A one-dimensional cluster A₃B₂ with contact forces

The real line holds three bosons A of mass 3 and two bosons B of mass 1. H = Σpᵢ²/2mᵢ + Σgᵢⱼδ(xᵢ − xⱼ) over ten pairs (ħ = 1), where g(AA) = −1, g(AB) = −2 and g(BB) = 1. Is A₃B₂ stable, and where is the bottom E of its spectrum?

Decimal bounds, including those on the margin of stability, are rounded outwards (lower ones down, upper ones up). Percentages come from the printed bounds.

A pair of reduced mass μ has the cusp exp(−κ|x|), with κ = −μg: κ(AA) = 1 × 3/2 = 3/2, κ(AB) = 2 × 3/4 = 3/2 and κ(BB) = −1 × 1/2 = −1/2. So A₂ is bound at −½ × 3/2 × 1 = −3/4 and AB is bound at −½ × 3/2 × 2 = −3/2.

Hall–Post: the internal kinetic energy is the sum of the pairs' relative ones with weights (mᵢ + mⱼ)/11, and each weight divides that pair's energy. Dropping the BB repulsion leaves E ≥ −3 × (3/4)/(6/11) − 6 × (3/2)/(4/11) = −231/8 = −28.8750.

Barta: E is at least the least Hψ/ψ of any positive ψ. The product ψ of the ten cusps cancels every δ, and decays in each gap at the rate a = Σκ of the pairs spanning it. With vᵢ = −∂ᵢ ln ψ/mᵢ, the six orderings up to reflection have
ordering | a | v | Hψ/ψ = −Σ½mv² | probability
AAABB | 6, 9, 9, 4 | −2, −1, 0, 5, 4 | −6 − 3/2 − 25/2 − 8 = −28 | 196/1291
AABAB | 6, 9, 7, 4 | −2, −1, 2, 1, 4 | −6 − 3/2 − 2 − 3/2 − 8 = −19 | 252/1291
AABBA | 6, 9, 7, 6 | −2, −1, 2, 1, 2 | −6 − 3/2 − 2 − 1/2 − 6 = −16 | 168/1291
ABAAB | 6, 7, 7, 4 | −2, −1, 0, 1, 4 | −6 − 1/2 − 3/2 − 8 = −16 | 324/1291
ABABA | 6, 7, 7, 6 | −2, −1, 0, 1, 2 | −6 − 1/2 − 1/2 − 6 = −13 | 108/1291
BAAAB | 4, 7, 7, 4 | −4, −1, 0, 1, 4 | −8 − 3/2 − 3/2 − 8 = −19 | 243/1291
The least value, in AAABB, proves E ≥ −28. The probabilities go as 1/Πa, halved for ABABA and BAAAB with no separate mirror image, and averaging gives E ≤ −24169/1291 ≤ −18.7211.

The v need not be a gradient. Squaring ∂ᵢ + mᵢvᵢ proves E ≥ −max Σ½mv² whenever the separation speeds of two neighbours, before and after their exchange, add up to at least −2g: 2 for AA, 4 for AB and −2 for BB. The optimum rounds to this, with v reversed and negated in mirror images.
ordering | v | Σ½mv²
AAABB | −1.8, −0.8, 0.2, 4.11, 3.11 | 19.1621
AABAB | −2.06, −1.06, 1.34, 1.43, 3.77 | 19.1224
AABBA | −2.13, −1.13, 1.75, 0.75, 2.41 | 19.24535
ABAAB | −2.34, −1.36, 0.24, 1.24, 3.92 | 19.2142
ABABA | −2.44, −1.12, 0, 1.12, 2.44 | 19.1152
BAAAB | −4.02, −1, 0, 1, 4.02 | 19.1604
In ABAAB, for instance, AB has 0.98 + 3.02 = 4 with BAAAB, BA has 1.6 + 2.4 = 4 with AABAB, AA has 2 × 1 = 2 and AB has 2.68 + 1.32 = 4 with ABABA. Hence E ≥ −19.24535.

For an upper bound, let the rate in a gap depend freely on the two groups that it separates: a = 6.4 for A–A₂B₂, 3.8 for B–A₃B, 9.1 for A₂–AB₂, 7.5 for AB–A₂B and 8.1 for B₂–A₃.
ordering | probability | v | Σ½mv² | contacts Σga
AAABB | 0.1810 | −32/15, −0.9, 1/3, 4.3, 3.8 | 24.67 | −6.4 − 9.1 − 16.2 + 3.8 = −27.9
AABAB | 0.1955 | −32/15, −0.9, 1.6, 37/30, 3.8 | 18.82 | −6.4 − 18.2 − 15 − 7.6 = −47.2
AABBA | 0.1161 | −32/15, −0.9, 1.6, 1.1, 32/15 | 16.75 | −6.4 − 18.2 + 7.5 − 12.8 = −29.9
ABAAB | 0.2372 | −32/15, −1.1, 0, 37/30, 3.8 | 16.93 | −12.8 − 15 − 7.5 − 7.6 = −42.9
ABABA | 0.0704 | −32/15, −1.1, 0, 1.1, 32/15 | 14.86 | −12.8 − 15 − 15 − 12.8 = −55.6
BAAAB | 0.1998 | −3.8, −37/30, 0, 37/30, 3.8 | 19.00 | −7.6 − 7.5 − 7.5 − 7.6 = −30.2
The unrounded entries give E ≤ −18.9229, and sums of 3, 8 and 24 such functions, with identical particles told apart and then symmetrized, give −18.9662, −19.0047 and −19.0215 (8.1 s).

Against E ≤ −19.0215, relative gaps are 52% for Hall–Post, 47% for Barta and 0.79% for the unrounded v, whose bound is −19.1713 (20 ms). Dropping the BB repulsion lowers that to −20.841. Uncertified, the optimum's multipliers (and the trial state) give probability 0.223 (0.235) to ABAAB, 0.198 (0.202) to AABAB and 0.221 (0.197) to AAABB, the trial state's three likeliest orderings, while ⟨δ⟩ is 3.08 (3.14) for AA, 2.55 (2.52) for AB and 1.51 (1.55) for BB.

The same bound on the fragments gives thresholds of at least −11.5567 for B + A₃B, at least −8.6724 for A + A₂B₂, at least −6.6208 for AB + A₂B, at least −3.2265 for A₂ + AB₂ and −3 for B₂ + A₃. So A₃B₂ is stable, by at least 7.4648, or about 39% of |E|.